Bottom of the lowest band, from local energies, in a tetragonal lattice with space group P4₂2₁2

A particle in the infinite continuum has H = −∇² + V, where

V = −0.5 C₁ − C₂ − 0.3 C₃
C₁ = cos x cos z + cos y cos z
C₂ = sin x sin y cos z
C₃ = cos x sin 2z − cos y sin 2z

The coordinates are the phases bᵢ·r of the cell's reciprocal basis, so ∇² = ∂x² + ∂y² + 0.75∂z², with energies in units of ħ²b₁²/2m. Reciprocal vectors G = (h, j, l) have integer entries, and |G|² = h² + j² + 0.75l². Bound the least energy E₀, which is measured from V's mean.

Bounds and percentage ranges are rounded outwards (lower limits down, upper ones up). Percentages come from the printed numbers.

Term by term V ≥ −(0.5×2 + 1×1 + 0.3×2) = −2.6, and subdividing the cell proves V ≥ v = −1.26. To improve on E₀ ≥ −1.26, write H = (∇ + ∇S)†·(∇ + ∇S) + ε, with S real and periodic. Here ε = V + ∇²S − |∇S|² is the local energy of exp(−S). The first term is nonnegative and annihilates exp(−S), so min ε ≤ E₀ ≤ max ε (Barta).

Build S from C₁, C₂ and C₃. Each symmetrized wave C below has −∇²C = tC, so its coefficient in ∇Cᵢ·∇Cⱼ is that in CᵢCⱼ times (tᵢ + tⱼ − t)/2.

wave | t | size at most
C₁ | 1.75 | 2
C₂ | 2.75 | 1
C₃ | 4 | 2
C₄ = cos x cos y | 2 | 1
C₅ = cos 2z | 3 | 1
C₆ = cos 2x + cos 2y | 4 | 2
C₇ = cos 2x sin z − cos 2y sin z | 4.75 | 2
C₈ = sin 2x sin y + sin x sin 2y | 5 | 2
C₉ = cos x cos y cos 2z | 5 | 1
C₁₀ = sin 2x sin y sin z − sin x sin 2y sin z | 5.75 | 2
C₁₁ = cos 2x cos 2z + cos 2y cos 2z | 7 | 2
C₁₂ = cos 2x cos 2y | 8 | 1
C₁₃ = sin 2x sin y cos 2z + sin x sin 2y cos 2z | 8 | 2
C₁₄ = cos 2x sin 3z − cos 2y sin 3z | 10.75 | 2
C₁₅ = cos 2x cos 2y cos 2z | 11 | 1
C₁₆ = sin 2x sin y sin 3z − sin x sin 2y sin 3z | 11.75 | 2
C₁₇ = cos 4z | 12 | 1
C₁₈ = cos x cos y cos 4z | 14 | 1
C₁₉ = cos 2x cos 4z + cos 2y cos 4z | 16 | 2

C₁² = 1/2 + C₄ + (1/2) C₅ + (1/4) C₆ + C₉ + (1/4) C₁₁, so |∇C₁|² = 7/8 + (3/4) C₄ + (1/8) C₅ − (1/16) C₆ − (3/4) C₉ − (7/16) C₁₁
C₁C₂ = (1/4) C₈ + (1/4) C₁₃, so ∇C₁·∇C₂ = −(1/16) C₈ − (7/16) C₁₃
C₁C₃ = (1/4) C₇ + (1/4) C₁₄, so ∇C₁·∇C₃ = (1/8) C₇ − (5/8) C₁₄
C₂² = 1/8 + (1/8) C₅ − (1/8) C₆ − (1/8) C₁₁ + (1/8) C₁₂ + (1/8) C₁₅, so |∇C₂|² = 11/32 + (5/32) C₅ − (3/32) C₆ + (3/32) C₁₁ − (5/32) C₁₂ − (11/32) C₁₅
C₂C₃ = (1/4) C₁₀ + (1/4) C₁₆, so ∇C₂·∇C₃ = (1/8) C₁₀ − (5/8) C₁₆
C₃² = 1/2 − C₄ + (1/4) C₆ − (1/2) C₁₇ + C₁₈ − (1/4) C₁₉, so |∇C₃|² = 2 − 3 C₄ + (1/2) C₆ + C₁₇ − 3 C₁₈ + C₁₉

For S = s₁C₁ + s₂C₂ + s₃C₃, ε has mean −0.875 s₁² − 0.34375 s₂² − 2 s₃², and its terms include C₁ times −0.5 − 1.75 s₁, C₂ times −1 − 2.75 s₂ and C₃ times −0.3 − 4 s₃.

The coefficients −2/7, −4/11 and −0.075 would make ∇²S cancel V. Tuned for a term-by-term estimate, S = −0.28 C₁ − 0.36 C₂ − 0.075 C₃ gives
ε = −0.1244 − 0.01 C₁ − 0.01 C₂ − 0.041925 C₄ − 0.03005 C₅ + 0.0142375 C₆ − 0.00525 C₇ + 0.0126 C₈ + 0.0588 C₉ − 0.00675 C₁₀ + 0.02215 C₁₁ + 0.02025 C₁₂ + 0.0882 C₁₃ + 0.02625 C₁₄ + 0.04455 C₁₅ + 0.03375 C₁₆ − 0.005625 C₁₇ + 0.016875 C₁₈ − 0.005625 C₁₉.
The waves add up to at most 0.6777 in size, so E₀ ≥ −0.803.

Tuned for the true minimum, S = −0.24 C₁ − 0.32 C₂ − 0.062 C₃ gives
ε = −0.093288 − 0.08 C₁ − 0.12 C₂ − 0.052 C₃ − 0.031668 C₄ − 0.0232 C₅ + 0.011278 C₆ − 0.00372 C₇ + 0.0096 C₈ + 0.0432 C₉ − 0.00496 C₁₀ + 0.0156 C₁₁ + 0.016 C₁₂ + 0.0672 C₁₃ + 0.0186 C₁₄ + 0.0352 C₁₅ + 0.0248 C₁₆ − 0.003844 C₁₇ + 0.011532 C₁₈ − 0.003844 C₁₉.
At (0, π/2, 0), ε ≈ −0.252, and subdivision proves −0.272 ≤ ε ≤ 0.18 everywhere.

Since min ε is concave in S, it can be maximized numerically, and then proved by subdivision. The listed waves join S in order of their terms' sizes in the last ε above. The shortfall is measured from the upper end of −0.12709 ≤ E₀ ≤ −0.12708, which Ritz's method and a Schur complement give in 519 fully symmetric functions (the ground state is positive, so it has that symmetry).

waves in S | rounded coefficients of C₁, C₂, C₃ | E₀ ≥ | relative shortfall | time
C₁, C₂ and C₃ | −0.23, −0.31, −0.062 | −0.270 | 112% | 0.2 s
+ C₁₃, C₁₆ | −0.26, −0.34, −0.061 | −0.227 | 79% | 0.8 s
+ C₉, C₁₄, C₁₅ | −0.27, −0.35, −0.071 | −0.198 | 56% | 1.4 s
+ C₄, C₅, C₆, C₈, C₁₁ | −0.28, −0.36, −0.075 | −0.162 | 27% | 0.7 s
+ C₇, C₁₀, C₁₂, C₁₇, C₁₈, C₁₉ | −0.28, −0.36, −0.073 | −0.147 | 16% | 0.9 s
+ 19 more from the previous row's ε | −0.28, −0.36, −0.073 | −0.1351 | 6.3% | 1.5 s

Second-order perturbation theory gives −0.5²×(1/2)/1.75 − 1²×(1/8)/2.75 − 0.3²×(1/2)/4 ≈ −0.128133, which is provably too low, by 0.82% to 0.83% of |E₀|.

Scale V by λ, and compare the first row's bound and relative shortfall with those of the Schur complement on the 7 functions of least t, which lowers λV among the rest to a floor proved afresh for each λ. Barta's bounds use the unrounded coefficients.

λ | E₀ at most | floor of λV | rounded coefficients in S | Barta | Schur
0.25 | −0.00800466 | −0.313 | −0.070, −0.089, −0.018 | −0.02020 (152%) | −0.00800529 (0.0079%)
1 | −0.12708 | −1.26 | −0.23, −0.31, −0.062 | −0.270 (112%) | −0.12779 (0.56%)
4 | −1.71 | −5.01 | −0.60, −0.88, −0.16 | −2.32 (36%) | −2.15 (26%)
16 | −12.5 | −20.1 | −1.3, −2.1, −0.36 | −13.8 (10%) | −19.0 (52%)

Barta's bound is the higher only at λ = 16.